Ising network of seven spins with a uniform cavity mode

With Pauli matrices X, Y, Z, and no cut-off on the quanta, whose energy is the unit,
H = h + a†a + gV(a + a†), g = 0.3,
h = X₁ + X₂ + X₃ + X₄ + X₅ + X₆ + X₇ + 0.5(Z₁Z₂ + Z₂Z₃ + Z₂Z₅ + Z₃Z₄ + Z₃Z₅ + Z₃Z₇ + Z₅Z₆),
V = Z₁ + Z₂ + Z₃ + Z₄ + Z₅ + Z₆ + Z₇.
Enclose the lowest energy E.

Bounds are rounded outwards (lower ones down, upper ones up). Gaps come from the printed numbers.

h has the lowest level −7.402. With |A|² = A†A, dropping |a + gV|² leaves h − 0.09V² ≥ −7.933, where
V² = 7 + 2(Z₁Z₂ + Z₁Z₃ + Z₁Z₄ + Z₁Z₅ + Z₁Z₆ + Z₁Z₇ + Z₂Z₃ + Z₂Z₄ + Z₂Z₅ + Z₂Z₆ + Z₂Z₇ + Z₃Z₄ + Z₃Z₅ + Z₃Z₆ + Z₃Z₇ + Z₄Z₅ + Z₄Z₆ + Z₄Z₇ + Z₅Z₆ + Z₅Z₇ + Z₆Z₇).
The bound ignores the commutators
C = [h, V] = −2i(Y₁ + Y₂ + Y₃ + Y₄ + Y₅ + Y₆ + Y₇),
D = [V, C] = −4(X₁ + X₂ + X₃ + X₄ + X₅ + X₆ + X₇),
C†C = 28 + 8(Y₁Y₂ + Y₁Y₃ + Y₁Y₄ + Y₁Y₅ + Y₁Y₆ + Y₁Y₇ + Y₂Y₃ + Y₂Y₄ + Y₂Y₅ + Y₂Y₆ + Y₂Y₇ + Y₃Y₄ + Y₃Y₅ + Y₃Y₆ + Y₃Y₇ + Y₄Y₅ + Y₄Y₆ + Y₄Y₇ + Y₅Y₆ + Y₅Y₇ + Y₆Y₇).

Eigenstates have ⟨[H, Va]⟩ = ⟨(C − V)a − gV²⟩ = 0. Adding cg times this and its adjoint turns the square into |a + g(1 − c)V − gcC|², and leaves h − g²[(1 + c²)V² − c(1 − c)D + c²C†C]. Its lowest level, a lower bound on E for any c, is at least −7.747 at c = 0.1, −7.696 at 0.15, −7.674 at 0.2, −7.681 at 0.25 and −7.719 at 0.3 (near the best of eleven values tried, 90 ms in all). For c = 0.2 the operator is
h − 0.0936V² + 0.0144D − 0.0036C†C = −0.756 + 0.9424(X₁ + X₂ + X₃ + X₄ + X₅ + X₆ + X₇) − 0.0288(Y₁Y₂ + Y₁Y₃ + Y₁Y₄ + Y₁Y₅ + Y₁Y₆ + Y₁Y₇ + Y₂Y₃ + Y₂Y₄ + Y₂Y₅ + Y₂Y₆ + Y₂Y₇ + Y₃Y₄ + Y₃Y₅ + Y₃Y₆ + Y₃Y₇ + Y₄Y₅ + Y₄Y₆ + Y₄Y₇ + Y₅Y₆ + Y₅Y₇ + Y₆Y₇) + 0.3128(Z₁Z₂ + Z₂Z₃ + Z₂Z₅ + Z₃Z₄ + Z₃Z₅ + Z₃Z₇ + Z₅Z₆) − 0.1872(Z₁Z₃ + Z₁Z₄ + Z₁Z₅ + Z₁Z₆ + Z₁Z₇ + Z₂Z₄ + Z₂Z₆ + Z₂Z₇ + Z₃Z₆ + Z₄Z₅ + Z₄Z₆ + Z₄Z₇ + Z₅Z₇ + Z₆Z₇).

The adiabatic bound works with the coordinate q = (a + a†)/2 instead. The zero-point energy of an oscillator of frequency κ gives a†a ≥ (1 − κ²)q² − (1 − κ)/2, and what is left can be minimized at each q. The lowest level of h + 0.6qV is concave in q, so it lies above its chords, and its slope is at most 4.2 in size. At q = 0, ±0.4, …, ±2.8 it is at least −7.403, −7.513, −7.836, −8.353, −9.038, −9.869, −10.825, −11.893. With κ = 0.6 the worst piece is −6.802 − 1.2925q + 0.64q² − 0.2, at q ≈ 1.010, so E ≥ −7.655. A finer and wider grid gives −7.629 at κ = 0.55, and a coherent state at q = 0 gives E ≤ −7.402.

Ritz gives −7.525 with 1 quantum, −7.5509 with 2, −7.55966 with 4 and −7.5601812 with 8. From below, E ≥ x if every 128×128 pivot Fₙ = h + n − x − (n + 1)g²VFₙ₊₁⁻¹V is positive, where a completed square shows Fₙ ≥ n/2 for large n. With that and Ritz at 27 quanta, E is in [−7.5601821, −7.5601820] (0.6 s). Relative to the shift from h's level (≈ 0.158) the gaps are 236% (square), 72% (commutator) and 44% (adiabatic).

uncertified means | h | V² | D | C†C
lowest level at c = 0 | −7.27 | 7.37 | 26.79 | 26.83
at c = 0.2 | −7.30 | 6.95 | 26.64 | 28.54
Ritz state, with ⟨a†a⟩ ≈ 0.10 | −7.23 | 6.11 | 26.13 | 37.39

As g varies, with the lower bounds on the left:
g | square | commutator (c) | adiabatic (κ) | E | coherent state
0.075 | −7.430 | −7.416 (0.2) | −7.418 (0.97) | [−7.411, −7.410] | −7.402
0.15 | −7.517 | −7.458 (0.2) | −7.453 (0.9) | [−7.435, −7.434] | −7.402
0.225 | −7.674 | −7.536 (0.2) | −7.528 (0.75) | [−7.481, −7.480] | −7.402
0.3 | −7.933 | −7.674 (0.2) | −7.629 (0.55) | [−7.561, −7.560] | −7.402
0.45 | −9.366 | −8.992 (0.15) | −9.046 (0.05) | [−8.682, −8.681] | −8.552
0.6 | −15.240 | −15.157 (0.05) | −15.528 (0) | [−15.048, −15.047] | −15.023